Gap at charge neutrality of a Dirac cone in a hexagonal superlattice with plane group p6mm

In the infinite plane, H = σ·p + U + mσz with p = −i∇ and

U = −0.4 C₁ + 0.3 C₂
m = 0.2
C₁ = cos(2x − y) + cos(x − 2y) + cos(x + y)
C₂ = cos 2x + cos 2y + cos(2x − 2y)

The coordinates are the phases of the reciprocal basis vectors b₁ and b₂, the second anticlockwise of the first, and energies are in units of ħ|b₁| times the cone's velocity. Reciprocal vectors G = (h, j) have integer entries, and |G|² = h² + hj + j². Number the bands in order as …, −1, 1, …, continuing from the bare cones. Bound Δ = min E₁(k) − max E₋₁(k).

Bounds, including those on ‖W‖ and |k| below, are rounded outwards (lower ones down, upper ones up). Percentages and bounds on Δ come from the printed numbers.

Subdivision bounds the two entries of W = U + mσz: −1.46 ≤ 0.2 − 0.4 C₁ + 0.3 C₂ ≤ 1.51 and −1.86 ≤ −0.2 − 0.4 C₁ + 0.3 C₂ ≤ 1.11. So ‖W‖ ≤ 1.86.

H has no lowest level, so a truncated matrix A gives no bound by itself. In the window |E| < 0.59, and for |k| ≤ 0.578, an omitted wave keeps a margin d = |G| − 0.578 − 1.86 − 0.59. If every d is positive, the omitted block of H − E has an inverse between ±1/d, even while W is being switched on. So by the Schur complement, with N states kept, bands −1 and 1 lie between levels N/2 and N/2 + 1 of A − R and the same levels of A + R, where R = Σ W|p⟩⟨p|W/d over the omitted states. A bound counts only if it falls inside the window. Where a coarse search puts the edges:

states | least d | E₋₁ at Γ, in A | certified | E₁ at Γ, in A | certified
14 | (√3 − 0.578) − 2.45 ≈ −1.30 | −0.2000 | no bound | 0.2000 | no bound
38 | (√7 − 0.578) − 2.45 ≈ −0.38 | −0.1670 | no bound | 0.1436 | no bound
86 | (√13 − 0.578) − 2.45 ≈ 0.58 | −0.1659 | [−0.190, −0.140] | 0.1343 | [0.106, 0.160]
170 | (√25 − 0.578) − 2.45 ≈ 1.97 | −0.16435 | [−0.16467, −0.16402] | 0.13211 | [0.13167, 0.13253]
242 | (√36 − 0.578) − 2.45 ≈ 2.97 | −0.16431 | [−0.16432, −0.16429] | 0.13200 | [0.13198, 0.13202]

In A, E₋₁ is too low with 14, 38, 86 or 170 states, and E₁ is too high with 14, 38, 86 or 170 states. The lattice's symmetries, with the spin turned to match and time reversed for each reflection, leave 1/12 of the zone, a triangle with corners Γ = (0, 0), M = (1/2, 0) and K = (1/3, 1/3).

k | bare cones | E₋₁ | E₁
Γ | 0, 0 | [−0.165, −0.164] | [0.131, 0.133]
M | −0.50, 0.50 | [−0.458, −0.457] | [0.413, 0.414]
K | −0.58, 0.58 | [−0.505, −0.504] | [0.472, 0.473]

A is affine in k. On a triangle, the top Ritz value of A + R in the centre's states up to band −1 is convex, and so greatest at a corner. Six triangles give E₋₁ ≤ −0.154:

corners | top Ritz value there
Γ, (1/8, 0), (1/24, 1/24) | −0.154, −0.191, −0.175
(1/24, 1/24), (1/8, 0), (1/12, 1/12) | −0.173, −0.195, −0.206
(1/12, 1/12), (1/4, 0), (1/6, 1/6) | −0.203, −0.267, −0.299
(1/8, 0), (1/4, 0), (1/12, 1/12) | −0.196, −0.270, −0.202
(1/6, 1/6), M, K | −0.295, −0.436, −0.490
(1/4, 0), M, (1/6, 1/6) | −0.273, −0.449, −0.288

For E₁, add to A − R a large multiple of the projector on the centre's states up to band −1. By its rank, the least eigenvalue is still at most the level that bounds E₁. That is concave, and so least at a corner. Six triangles give E₁ ≥ 0.122:

corners | least eigenvalue there
Γ, (1/8, 0), (1/24, 1/24) | 0.122, 0.159, 0.143
(1/24, 1/24), (1/8, 0), (1/12, 1/12) | 0.141, 0.163, 0.174
(1/12, 1/12), (1/4, 0), (1/6, 1/6) | 0.170, 0.234, 0.265
(1/8, 0), (1/4, 0), (1/12, 1/12) | 0.164, 0.237, 0.170
(1/6, 1/6), M, K | 0.262, 0.393, 0.456
(1/4, 0), M, (1/6, 1/6) | 0.239, 0.406, 0.254

Conversely, E₋₁ ≥ −0.164320 at Γ and E₁ ≤ 0.132015 there too, so Δ ≤ 0.296335. The slack is the distance to that, as a share of its size. Now bisect the worst cell repeatedly, each half keeping its parent's bound if that is better.

triangles | max E₋₁ ≤ | min E₁ ≥ | Δ ≥ | slack | time
6 + 6 | −0.154 | 0.122 | 0.276 | 6.9% | 1.5 s
24 + 24 | −0.164297 | 0.131982 | 0.296279 | 0.019% | 6.2 s

So 0.296279 ≤ Δ ≤ 0.296335. Discarding the cells whose bounds rule them out puts the maximum within 0.0046 of Γ and the minimum within 0.0046 of Γ, up to symmetry.